Magnetization steps of spins 1 on a sawtooth ring of 3 triangles

All 6 sites have spin s = 1. H = Σ J Sᵢ·Sⱼ over 9 bonds:
J = 2 on 1–2, 1–6, 2–3, 3–4, 4–5, 5–6
J = 1 on 1–3, 1–5, 3–5
Bound the lowest energy E(S) of each total spin. With M the total Sᶻ, which M are provably the ground state's in H − hM?

Bounds on E(S) are rounded outwards (lower ones down, upper ones up). Gaps, steps and percentages come from the printed numbers.

The polarized state has E(6) = 6×2 + 3×1 = 15. A magnon Σ uᵢS⁻ᵢ lowers this by ε if εuᵢ = Σⱼ J sⱼ(uᵢ − uⱼ). Here Σⱼ J sⱼ is 6 on {1,3,5} and 4 on {2,4,6}, which leads to ε(ε − 3)²(ε − 8)³ = 0. The largest ε is 8 (3-fold). With each spin split into 2s spins 1/2, magnons are bosons whose hard cores and SᶻSᶻ repulsion (J > 0) only raise the energy, so E(6 − k) ≥ 15 − 8k, and ε is the saturation field. A mode with this ε has u = 2 on {1} and −1 on {2,6}, and 0 elsewhere.

For S = 4, split H − (22/3)M into solvable pieces, whose minima add up to a lower bound. S(A) sums the spins on the sites A, and a ⊗ b → c gives the sizes of two spins and of their sum. M′ is a piece's own M:
  (1/3) S₁·S₂ − (2/3)M′ is least at 1 ⊗ 1 → 1: (1/3)×(−1) − (2/3)×1 = −1; likewise S₁·S₆, S₂·S₃, S₃·S₄, S₄·S₅ and S₅·S₆
  (2/3) S₁·S(2,6) − 2M′ is least at 1 ⊗ 2 → 2: (2/3)×(−1) − 2×2 = −14/3; likewise S₃·S(2,4) and S₅·S(4,6)
  (1/2) S(1,2,3)² − 2M′ is least at spin 1: (1/2)×2 − 2×1 = −1; likewise S(1,5,6)² and S(3,4,5)²
Bonds in several pieces get their full J: 1 + 2/3 + 1/3 = 2 on 1–2 (and bonds equivalent by symmetry). The pieces' fields total 3×2 + 2×2/3 = 22/3 on every site. Subtract the squares' s(s+1) terms, 9. The sum is −6×1 − 3×14/3 − 3×1 − 9 = −32, so at M = S, E(S) ≥ −32 + (22/3)S.

A moment bound minimizes ⟨H⟩ requiring only ⟨O†O⟩ ≥ 0 for spin polynomials O of a given degree (at degree 3, scalars and vectors on connected sites), and that S² acts as S(S+1) in the moments used. From degree 2 it also uses two facts about a sector's lowest state: ⟨[H, Sᵢ·Sⱼ×Sₖ]⟩ = 0, and ⟨[O, [H, O]]⟩ ≥ 0 for O = Σ c Sᵢ·Sⱼ. At S = 4 the sizes are 4 (<0.1 s), 30 (<0.1 s) and 100 (<0.1 s) moments. Certified bounds on E(S), with the pieces retuned for each S:
S | multiplets | magnons ≥ | pieces ≥ | degree 1 ≥ | degree 2 ≥ | degree 3 ≥ | trial ≤
5 | 5 | 7.000 | 6.000 | 1.999 | 6.453 | 6.919 | 7.000
4 | 15 | −1.000 | −2.667 | −4.667 | −0.720 | −0.465 | −0.446
3 | 29 | −9.000 | −9.000 | −10.001 | −6.484 | −6.158 | −5.971
2 | 40 | −17.000 | −14.500 | −14.001 | −10.803 | −10.577 | −10.522
1 | 36 | −25.000 | −18.000 | −16.667 | −13.650 | −13.431 | −13.353
0 | 15 | −33.000 | −18.000 | −18.001 | −14.995 | −14.845 | −14.843

Relative to the spectrum's width, about 15 + 14.843 = 29.843, the worst gaps to the trial energies are 61% for magnons (at S = 0), 16% for pieces (at S = 1), 17% for degree 1 (at S = 5), 1.8% for degree 2 (at S = 5) and 0.63% for degree 3 (at S = 3).

M = S is lowest wherever its trial energy − hS is below the lower bound − hS′ of every other spin S′. That proves these steps below saturation:
  M = 0 between h = 0 and −13.431 + 14.843 = 1.412
  M = 1 between h = −13.353 + 14.845 = 1.492 and −10.577 + 13.353 = 2.776
  M = 2 between h = −10.522 + 13.431 = 2.909 and −6.158 + 10.522 = 4.364
  M = 3 between h = −5.971 + 10.577 = 4.606 and −0.465 + 5.971 = 5.506
  M = 4 between h = −0.446 + 6.158 = 5.712 and 7 + 0.446 = 7.446
  M = 5 between h = 7 + 0.465 = 7.465 and 15 − 7 = 8
The widest of these, at 2/3 of the full M, spans 22% of the saturation field.